A one-dimensional complex A₄B₂ with contact forces

The real line holds four bosons A of mass 9 and charge −1 and two bosons B of mass 1 and charge 6. H = Σpᵢ²/2mᵢ + Σgᵢⱼδ(xᵢ − xⱼ) over 15 pairs (ħ = 1), with the charges' products g(AA) = 1, g(AB) = −6 and g(BB) = 36. Is A₄B₂ stable, and where is the bottom E of its spectrum?

Decimal bounds are rounded outwards (lower ones down, upper ones up). Percentages come from the printed bounds.

A pair of reduced mass μ has the cusp exp(−κ|x|), with κ = −μg: κ(AA) = −1 × 9/2 = −9/2, κ(AB) = 6 × 9/10 = 27/5 and κ(BB) = −36 × 1/2 = −18. So AB is bound at −½ × 27/5 × 6 = −81/5.

Hall–Post: the internal kinetic energy is the sum of the pairs' relative ones with weights (mᵢ + mⱼ)/38, and each weight divides that pair's energy. Dropping the AA and BB repulsion leaves E ≥ −8 × (81/5)/(5/19) = −12312/25 = −492.4800.

Barta: E is at least the least Hψ/ψ of any positive ψ. The product ψ of the 15 cusps cancels every δ, and decays in each gap at the rate a = Σκ of the pairs spanning it. With vᵢ = −∂ᵢ ln ψ/mᵢ, the nine orderings up to reflection have
ordering | a | v | Hψ/ψ = −Σ½mv²
AAAABB | −27/10, 18/5, 189/10, 216/5, 18/5 | 3/10, −7/10, −17/10, −27/10, 198/5, 18/5 | −41949/50
AAABAB | −27/10, 18/5, 189/10, −99/10, 18/5 | 3/10, −7/10, −17/10, 144/5, −3/2, 18/5 | −22347/50
AAABBA | −27/10, 18/5, 189/10, −99/10, −27/10 | 3/10, −7/10, −17/10, 144/5, −36/5, −3/10 | −22833/50
AABAAB | −27/10, 18/5, −72/5, −99/10, 18/5 | 3/10, −7/10, 18, −1/2, −3/2, 18/5 | −9117/50
AABABA | −27/10, 18/5, −72/5, −99/10, −27/10 | 3/10, −7/10, 18, −1/2, −36/5, −3/10 | −9603/50
AABBAA | −27/10, 18/5, −72/5, 18/5, −27/10 | 3/10, −7/10, 18, −18, 7/10, −3/10 | −16461/50
ABAAAB | −27/10, −99/10, −72/5, −99/10, 18/5 | 3/10, 36/5, 1/2, −1/2, −3/2, 18/5 | −2259/50
ABAABA | −27/10, −99/10, −72/5, −99/10, −27/10 | 3/10, 36/5, 1/2, −1/2, −36/5, −3/10 | −549/10
BAAAAB | 18/5, −99/10, −72/5, −99/10, 18/5 | −18/5, 3/2, 1/2, −1/2, −3/2, 18/5 | −1773/50
The least value, in AAAABB, proves E ≥ −41949/50 = −838.9800. The rate between A₂B and A₂B is −72/5, so ψ is not normalizable and is no trial state.

The v need not be a gradient. Squaring ∂ᵢ + mᵢvᵢ proves E ≥ −max Σ½mv² whenever the separation speeds of two neighbours, before and after their exchange, add up to at least −2g: −2 for AA, 12 for AB and −72 for BB. The optimum rounds to this, with v reversed and negated in mirror images.
ordering | v | Σ½mv²
AAAABB | 0, 0, −0.43, −1.43, 16.81, 0.01 | 151.3222
AAABAB | −0.61, −1.61, −2.61, 9.3, 3.06, 6.6 | 151.15455
AAABBA | 0, −0.33, −1.33, 14.87, −7.62, 0.84 | 151.21595
AABAAB | −2.11, −3.11, 2.33, 2.42, 1.42, 9.97 | 151.4014
AABABA | −2.24, −3.24, 5.37, 1.17, 0.22, 3.67 | 151.03115
AABBAA | −0.16, −1.16, 11.79, −11.8, 1.15, 0.15 | 151.34495
ABAAAB | −3.63, −4.58, 1.98, 0.98, −0.02, 10.91 | 151.2637
ABAABA | −3.96, −2.89, 0.5, −0.5, 2.89, 3.96 | 151.7365
BAAAAB | −11.8, 1.15, 0.15, −0.16, −1.16, 11.79 | 151.34495
In AAAABB, for instance, AA has 2 × 0 = 0, AA has 2 × (−0.43) = −0.86, AA has 2 × (−1) = −2, AB has 18.24 − 6.24 = 12 with AAABAB and BB has 2 × (−16.8) = −33.6. Hence E ≥ −151.7365.

For an upper bound, let the rate in a gap depend freely on the two groups that it separates: a = 11.3 for A–A₃B₂, 8.6 for B–A₄B, 18.8 for A₂–A₂B₂, 10.5 for AB–A₃B, 32 for B₂–A₄, 26.3 for A₃–AB₂ and 10 for A₂B–A₂B.
ordering | probability | v | Σ½mv² | contacts Σga
AAAABB | 0.0194 | −113/90, −5/6, −5/6, −19/30, 23.4, 8.6 | 325.9 | 11.3 + 18.8 + 26.3 − 192 + 309.6 = 174
AAABAB | 0.0593 | −113/90, −5/6, −5/6, 15.8, 19/90, 8.6 | 175.3 | 11.3 + 18.8 − 157.8 − 63 − 51.6 = −242.3
AAABBA | 0.0451 | −113/90, −5/6, −5/6, 15.8, −0.8, 113/90 | 145.6 | 11.3 + 18.8 − 157.8 + 378 − 67.8 = 182.5
AABAAB | 0.1559 | −113/90, −5/6, 8.8, −1/18, 19/90, 8.6 | 86.13 | 11.3 − 112.8 − 60 + 10.5 − 51.6 = −202.6
AABABA | 0.1186 | −113/90, −5/6, 8.8, −1/18, −0.8, 113/90 | 56.37 | 11.3 − 112.8 − 60 − 63 − 67.8 = −292.3
AABBAA | 0.0331 | −113/90, −5/6, 8.8, −8.8, 5/6, 113/90 | 97.88 | 11.3 − 112.8 + 360 − 112.8 + 11.3 = 157
ABAAAB | 0.2791 | −113/90, 0.8, 1/18, −1/18, 19/90, 8.6 | 44.62 | −67.8 − 63 + 10 + 10.5 − 51.6 = −161.9
ABAABA | 0.1062 | −113/90, 0.8, 1/18, −1/18, −0.8, 113/90 | 14.86 | −67.8 − 63 + 10 − 63 − 67.8 = −251.6
BAAAAB | 0.1833 | −8.6, −19/90, 1/18, −1/18, 19/90, 8.6 | 74.39 | −51.6 + 10.5 + 10 + 10.5 − 51.6 = −72.2
The unrounded entries give E ≤ −74.6122, and sums of 3, 8 and 24 such functions, which lack in–out correlation between identical particles, give −78.8947, −81.8565 and −83.7419 (0.79 s).

Against E ≤ −83.7419, relative gaps are 488% for Hall–Post, 902% for Barta and 81% for the unrounded v, whose bound is −151.2974 (20 ms). Dropping the AA repulsion lowers that to −175.622. Dropping the BB repulsion lowers that to −233.157.

The same bound on the fragments gives thresholds of at least −107.3561 for B + A₄B, at least −103.9989 for A + A₃B₂, at least −90.7411 for AB + A₃B, at least −86.5608 for A₂B + A₂B, at least −60.1663 for A₂ + A₂B₂, at least −23.2122 for A₃ + AB₂ and 0 for B₂ + A₄. The upper bound is not below the value for B + A₄B, so stability is left open.